The ground-state spin of Fe₆ as an offset stack of two triangles

All 6 sites are Fe³⁺ (s = 5/2). H = Σ J Sᵢ·Sⱼ over 9 bonds (model values, cm⁻¹):
J = 20 on 2–4, 3–4, 3–5
J = 10 on 1–2, 1–3, 2–3, 4–5, 4–6, 5–6
Without diagonalizing, which total spin from 0 to 15 has the least energy E(S)? M is the total Sᶻ.

Bounds are rounded outwards (lower ones down, upper ones up). Differences and the percentage come from the printed bounds.

Lieb–Mattis fails on the loop 1–2–3–1, with its 3 antiferromagnetic bonds. A best collinear state turns 2, 3, 6 down and frustrates 2–3, 4–5, for an energy −750 + 2×125 = −500 and |M| = 0.

S(A) sums the spins on the sites A, and a ⊗ b → c gives the sizes of two spins and of their sum. In a coupled state Sᵢ acts as gᵢS(A) (projection theorem), with g = 1 at first. Joining A to B adds the energy K times the product S(A)·S(B), where K = Σ J gᵢgⱼ over the bonds between them:
  Align S(1,4) to 5: g = 1/2.
  Align S(3,6) to 5: g = 1/2.
  S(1,4) with S₂, 5 ⊗ 5/2 → 5/2: product (8.75 − 30 − 8.75)/2 = −15, K = 10×(1/2) + 20×(1/2) = 15, energy −225; g scales by (30 − 15)/8.75 = 12/7 and −5/7.
  S(1,2,4) with S₅, 5/2 ⊗ 5/2 → 5: product (30 − 8.75 − 8.75)/2 = 6.25, K = 10×(6/7) = 60/7, energy 375/7; g scales by 1/2 and 1/2.
  S(1,2,4,5) with S(3,6), 5 ⊗ 5 → 0: product (0 − 30 − 30)/2 = −30, K = 2×10×(3/7)×(1/2) + 10×(−5/14)×(1/2) + 20×(3/7)×(1/2) + 20×(1/2)×(1/2) + 10×(1/2)×(1/2) = 100/7, energy −3000/7.
So min E ≤ −225 + 375/7 − 3000/7 = −600, with S = 0. DMRG finds nothing lower, which leaves E(0) ≤ −600. Any sector with a lower bound above that is out.

Split H − 68M into solvable pieces, whose minima add up to a lower bound. M′ is a piece's own M:
  10 S₁·S₂ − 38M′ is least at 5/2 ⊗ 5/2 → 3: 10×(−2.75) − 38×3 = −141.5; likewise S₅·S₆
  8 S₁·S₃ − 23M′ is least at 5/2 ⊗ 5/2 → 2: 8×(−5.75) − 23×2 = −92; likewise S₄·S₆
  8 S₂·S₄ − 8M′ is least at 5/2 ⊗ 5/2 → 0: 8×(−8.75) − 8×0 = −70; likewise S₃·S₅
  2 S₃·S(1,5) − 7M′ is least at 5/2 ⊗ 5 → 5/2: 2×(−15) − 7×(5/2) = −47.5; likewise S₄·S(2,6)
  5 S(2,3,4)² − 15M′ is least at spin 1/2: 5×0.75 − 15×(1/2) = −3.75; likewise S(3,4,5)²
Bonds in several pieces get their full J: 8 + 2 = 10 on 1–3; 10 + 8 + 2 = 20 on 2–4; 2×10 = 20 on 3–4 (and bonds equivalent by symmetry). The pieces' fields total 38 + 23 + 7 = 68 on 1, 6; 38 + 15 + 8 + 7 = 68 on 2, 5; 23 + 2×15 + 8 + 7 = 68 on 3, 4. Subtract the squares' s(s+1) terms, 262.5. The sum is −2×141.5 − 2×92 − 2×70 − 2×47.5 − 2×3.75 − 262.5 = −972, so at M = S, E(S) ≥ −972 + 68S. That reaches −600 at S ≈ 5.47, and excludes S ≥ 6.

A moment bound minimizes ⟨H⟩ requiring only ⟨O†O⟩ ≥ 0 for spin polynomials O of a given degree (at degree 3, scalars and vectors on connected sites), and that S² acts as S(S+1) in the moments used. Optimality adds two facts about a sector's lowest state: ⟨[H, Sᵢ·Sⱼ×Sₖ]⟩ = 0, and ⟨[O, [H, O]]⟩ ≥ 0 for O = Σ c Sᵢ·Sⱼ. Certified bounds on E(S) (costs are for S = 0), with a dash where one wasn't run:
S | multiplets | degree 1 (9 moments, <0.1 s) ≥ | degree 2 (75, <0.1 s) ≥ | + optimality (75, <0.1 s) ≥ | + degree 3 (309, 2 s) ≥ | trial ≤
0 | 111 | −700.01 | −600.01 | −600.01 | −600.01 | −600.00
1 | 315 | −693.24 | −593.01 | −592.89 | −592.39 | −592.34
2 | 475 | −679.33 | −578.84 | – | – | –
3 | 575 | −657.86 | −557.16 | – | – | –
4 | 609 | −628.45 | −527.52 | – | – | –
5 | 581 | −590.64 | – | – | – | –
The spins not listed are already excluded.

Degree 1 removes S = 5; degree 2 removes S = 1 to 4. E(0) is enclosed to 0.01 cm⁻¹ (0.0017% of 600). So the ground state has S = 0, as the collinear state suggests. The lowest level of another spin lies between −592.39 + 600 = 7.61 and −592.34 + 600.01 = 7.67 cm⁻¹ higher.

Uncertified, symmetrized ⟨Sᵢ·Sⱼ⟩ at S = 0 in the last relaxation (trial state in brackets), for one bond of each symmetry class: −7.50 (−7.50) on 1–2, −6.43 (−6.43) on 1–3, 5.36 (5.36) on 2–3, −7.50 (−7.50) on 2–4, −6.43 (−6.43) on 3–4.